A sum of squares for the Ising model in a tilted field on an infinite chain with third-neighbour bonds

Each site has a spin ½ with Pauli matrices X, Y, Z, and a string is a product of these. H is the sum of h over all shifts of the site numbers. Enclose the ground-state energy per site, e₀, for
  (a) h = Z₁Z₂ + 4Z₁Z₄ − 4X₁ − Z₁
  (b) h = Z₁Z₂ + Z₁Z₄ − 4X₁ − Z₁
  (c) h = −2Z₁Z₂ − 2Z₁Z₄ − 5X₁ − 2Z₁

Bounds are rounded outwards (lower ones down, upper ones up). Unless stated otherwise, percentages come from the rounded numbers as printed.

(a) Giving each term its own lowest eigenvalue, e₀ ≥ −10. The aim is to write the energy as a constant plus squares A†A, whose means cannot be negative. H is unchanged by shifts. Average the ground state over them, and write ≃ between operators that then have equal means. In A†A, two strings with real coefficients leave a cross term only if they commute, and a relative factor i reverses that. Take
  A₁ = 12 + 6Z₁Z₄ + 2Z₃Z₄ − 6X₄ − Z₄ − Z₂Z₄
    A₁² = 222 + 144Z₁Z₄ + 48Z₃Z₄ − 144X₄ − 24Z₄ − 24Z₂Z₄ + 24Z₁Z₃ − 12Z₁ − 12Z₁Z₂ − 4Z₃ − 4Z₂Z₃ + 2Z₂ ≃ 222 + 144Z₁Z₄ + 32Z₁Z₂ − 144X₁ − 38Z₁
  A₂ = X₁ − iY₁ − iY₁Z₂
    A₂†A₂ = 3 + 2Z₁ + 2Z₁Z₂ + 2Z₂ ≃ 3 + 4Z₁ + 2Z₁Z₂
Let W = 2A₁² + A₂†A₂, and compare it with the energy term by term:
operator | coefficient in W | in 72h
Z₁Z₂ | 2·32 + 2 = 66 | 72
Z₁Z₄ | 2·144 = 288 | 288
X₁ | 2·(−144) = −288 | −288
Z₁ | 2·(−38) + 4 = −72 | −72
1 | 2·222 + 3 = 447 | 0
So 72h ≃ W − 447 + 6Z₁Z₂. As ⟨W⟩ ≥ 0 and no string's mean exceeds 1 in size, e₀ ≥ (−447 − 6)/72 = −151/24 ≥ −6.2917.

For an upper bound, take these blocks side by side (unnormalized, with Z = 1 on ↑), repeated every two sites:
  |↑⟩ + 4|↓⟩ on site 1, with ⟨X₁⟩ = 8/17, ⟨Z₁⟩ = −15/17
  5|↑⟩ + |↓⟩ on site 2, with ⟨X₂⟩ = 5/13, ⟨Z₂⟩ = 12/13
A term's mean is the product of its parts' means in the blocks. The terms of h and of its shift by 1 give e₀ ≤ [(−15/17)·(12/13) + 4·(−15/17)·(12/13) − 4·(8/17) + 15/17 + (12/13)·(−15/17) + 4·(12/13)·(−15/17) − 4·(5/13) − 12/13]/2 = −2565/442 ≤ −5.8031.

Hence −6.2917 ≤ e₀ ≤ −5.8031, a gap of 8.4% of the trial energy's depth below the spectrum's mean (at 0). A ring of 12 sites gives −5.828 (uncertified). Of the unrounded lower bound's slack in that ring, in shares rounded to add up, the squares in turn hold 92%, 4%, and the leftover terms 4%.

(b) Term by term, e₀ ≥ −7. Average as before. Take
  A₁ = 12 + 3Z₁Z₄ + 4Z₃Z₄ − 11X₄ − 2Z₄ − iY₃Z₄ + iZ₄Y₅ − Z₂Z₄
    A₁†A₁ = 297 + 72Z₁Z₄ + 96Z₃Z₄ − 264X₄ − 48Z₄ − 24Z₂Z₄ + 24Z₁Z₃ − 12Z₁ − 6Z₁Z₂ − 16Z₃ − 8X₃ − 8Z₂Z₃ + 22Y₃Y₄ − 22Y₄Y₅ + 4Z₂ − 2Y₃Y₅ ≃ 297 + 72Z₁Z₄ + 82Z₁Z₂ − 272X₁ − 72Z₁ − 2Y₁Y₃
  A₂ = 2Z₁Z₄ − 2iZ₁Y₄ − Z₁Z₅
    A₂†A₂ = 9 − 8X₄ − 4Z₄Z₅ ≃ 9 − 8X₁ − 4Z₁Z₂
Let W = A₁†A₁ + 2A₂†A₂:
operator | in W | in 72h
Z₁Z₂ | 82 + 2·(−4) = 74 | 72
Z₁Z₄ | 72 | 72
X₁ | −272 + 2·(−8) = −288 | −288
Z₁ | −72 | −72
Y₁Y₃ | −2 | 0
1 | 297 + 2·9 = 315 | 0
So 72h ≃ W − 315 − 2Z₁Z₂ + 2Y₁Y₃. Thus e₀ ≥ (−315 − 2 − 2)/72 = −319/72 ≥ −4.4306.

For an upper bound, take the state, repeated every two sites:
  7|↑↑⟩ + 6|↑↓⟩ + 7|↓↑⟩ + 5|↓↓⟩ on sites 2 and 5, with ⟨X₂⟩ = 158/159, ⟨Z₂⟩ = 11/159, ⟨X₅⟩ = 154/159, ⟨Z₅⟩ = 37/159, ⟨Z₂Z₅⟩ = −11/159
The terms of h and of its shift by 1 give e₀ ≤ [(37/159)·(11/159) + (37/159)·(11/159) − 4·(154/159) − 37/159 + (11/159)·(37/159) − 11/159 − 4·(158/159) − 11/159]/2 ≤ −4.0859.

Hence −4.4306 ≤ e₀ ≤ −4.0859, a gap of 8.4% of the trial energy's depth below the spectrum's mean (at 0). A ring of 12 sites gives −4.199. The squares hold 50%, 24%, and the leftover terms 26%.

(c) Term by term, e₀ ≥ −11. Average as before. Take
  A₁ = 8 − 2Z₁Z₄ − 2Z₃Z₄ − 5X₄ − 4Z₄
    A₁² = 113 − 32Z₁Z₄ − 32Z₃Z₄ − 80X₄ − 64Z₄ + 8Z₁Z₃ + 16Z₁ + 16Z₃ ≃ 113 − 32Z₁Z₄ − 32Z₁Z₂ − 80X₁ − 32Z₁ + 8Z₁Z₃
Let W = A₁²:
operator | in W | in 16h
Z₁Z₂ | −32 | −32
Z₁Z₄ | −32 | −32
X₁ | −80 | −80
Z₁ | −32 | −32
Z₁Z₃ | 8 | 0
1 | 113 | 0
So 16h ≃ W − 113 − 8Z₁Z₃. Thus e₀ ≥ (−113 − 8)/16 = −121/16 = −7.5625.

For an upper bound, take these blocks side by side, repeated every two sites:
  4|↑⟩ + |↓⟩ on site 1, with ⟨X₁⟩ = 8/17, ⟨Z₁⟩ = 15/17
  4|↑⟩ + |↓⟩ on site 2, with ⟨X₂⟩ = 8/17, ⟨Z₂⟩ = 15/17
The terms of h and of its shift by 1 give e₀ ≤ [−2·(15/17)·(15/17) − 2·(15/17)·(15/17) − 5·(8/17) − 2·(15/17) − 2·(15/17)·(15/17) − 2·(15/17)·(15/17) − 5·(8/17) − 2·(15/17)]/2 = −2090/289 ≤ −7.2318.

Hence −7.5625 ≤ e₀ ≤ −7.2318, a gap of 4.6% of the trial energy's depth below the spectrum's mean (at 0). A ring of 12 sites gives −7.247.